How low can the lattice energy of rigid-ion Ag₂ZrF₆ be, over all crystal structures?

Ions are modelled as classical hard spheres with central point charges: Ag⁺ of radius 1.15 Å, Zr⁴⁺ of radius 0.75 Å and F⁻ of radius 1.35 Å. Two ions that don't overlap have the energy Z_i Z_j/r, with r in Å, so the unit is e²/(4πε₀ Å), about 14.4 eV. The radii only define a model, which needn't reproduce a real compound. Bound E₀, the infimum of the Ewald energy per formula unit over all periodic arrangements with the composition Ag₂ZrF₆, at any density and with any cell.

Bounds are rounded outwards (lower ones down, upper ones up), and the separate crystals' energies up. Gaps come from the printed bounds, as does the final percentage saved, which is rounded up.

Onsager spreads each charge over its ion's surface. By Newton's theorem no pair energy changes, and the total with the self-energies Z²/(2R) is a nonnegative field energy. So E₀ ≥ −(2/1.15 + 16/0.75 + 6/1.35)/2 ≈ −(1.7391 + 21.3333 + 4.4444)/2 ≥ −13.76. Shells of like sign may overlap, since that only lowers their repulsion. So the cations' shells can grow by δ if the anions' shrink by δ. The best δ solves 2/(1.15 + δ)² + 16/(0.75 + δ)² = 6/(1.35 − δ)², and δ = 0.57 gives E₀ ≥ −(2/1.72 + 16/1.32 + 6/0.78)/2 ≈ −(1.1628 + 12.1212 + 7.6923)/2 ≥ −10.49.

The contact distances are Ag–Ag 2.3, Ag–Zr 1.9, Ag–F 2.5, Zr–Zr 1.5, Zr–F 2.1, F–F 2.7, and the radius ratios are 0.85 and 0.56. Each structure type (or its antitype) below has its free parameters tuned within a range and is shrunk until ions touch. Only the nearest shells are listed.
type | F around Ag | F around Zr | touching, to 0.5% | volume (Å³) | E, at most
K₂PtCl₆ | 12 at 3.45, 12 at 5.69 | 6 at 2.10, 24 at 5.59 | Zr–F | 230 | −7.637
The first is Fm-3m with a = 9.722, Ag at (1/4, 1/4, 1/4), Zr at (0, 0, 0), F at (0.216, 0, 0). Separate crystals, 2 AgF (CsCl type, −0.705 each) + ZrF₄ (SnF₄ type, −6.627), give −8.037, which is lower.
The K₂PtCl₆ type lies 2.853 above the better smearing bound. No shells overlap in it, so all of that is field energy.

More generally, replace each pair energy by a smooth h_ij(r) that is no larger beyond contact. If the matrix of Fourier transforms ĥ_ij(k) is positive semidefinite, the sum of h over all pairs and self-pairs is a sum of squares over k, so E₀ ≥ −[2h_AgAg(0) + h_ZrZr(0) + 6h_FF(0)]/2. A semidefinite program takes h_ij as a Gaussian-smoothed pair energy plus a polynomial in r² times a Gaussian, and interval arithmetic verifies it. Its dual is the relaxed optimum, a set of neighbour shells (uncertified, and counted only above 0.02 neighbours) that no crystal need have. Gaps are relative to the best lattice energy found.
method | F touching Ag | F touching Zr | h_AgAg(0), h_ZrZr(0), h_FF(0) | lower bound | gap | seconds (per Gaussian width)
ionic radii | – | – | 0.870, 21.333, 0.741 | −13.76 | 71% | –
shifted radii | – | – | 0.581, 12.121, 1.282 | −10.49 | 31% | –
degree 3 | 2.25 | 13.3 | 0.457, 8.991, 1.419 | −9.21 | 15% | 1.6
degree 7 | 2.58 | 11 | 0.4631, 9.0879, 1.2862 | −8.866 | 10% | 2.6
degree 15 | 2.58 | 10.8 | 0.463, 9.107, 1.275 | −8.842 | 10% | 4.5
degree 23 | 2.59 | 10.8 | 0.463, 9.109, 1.274 | −8.840 | 10% | 8.9
So −8.840 ≤ E₀ ≤ −8.037.

nearest shells | relaxed optimum | K₂PtCl₆ type
Ag around Ag | 0.49 at 5.65, 0.28 at 6.87 | 6 at 4.86, 12 at 6.87
Zr around Ag | 2.61 at 4.26, 2.35 at 6.47 | 4 at 4.21, 12 at 8.06
F around Ag | 2.59 at 2.50, 6.27 at 4.31 | 12 at 3.45, 12 at 5.69
Zr around Zr | 10.9 at 3.87, 1.76 at 4.74 | 12 at 6.87, 6 at 9.72
F around Zr | 10.8 at 2.10, 30.3 at 3.90 | 6 at 2.10, 24 at 5.59
F around F | 11.8 at 2.70, 13.8 at 4.10 | 4 at 2.97, 4 at 3.90
Without the hard cores between like charges, the bound falls to −9.44, and the optimum has F–F pairs at 2.09.

So forming Ag₂ZrF₆ from the separate crystals above can save at most 10% of their lattice energy.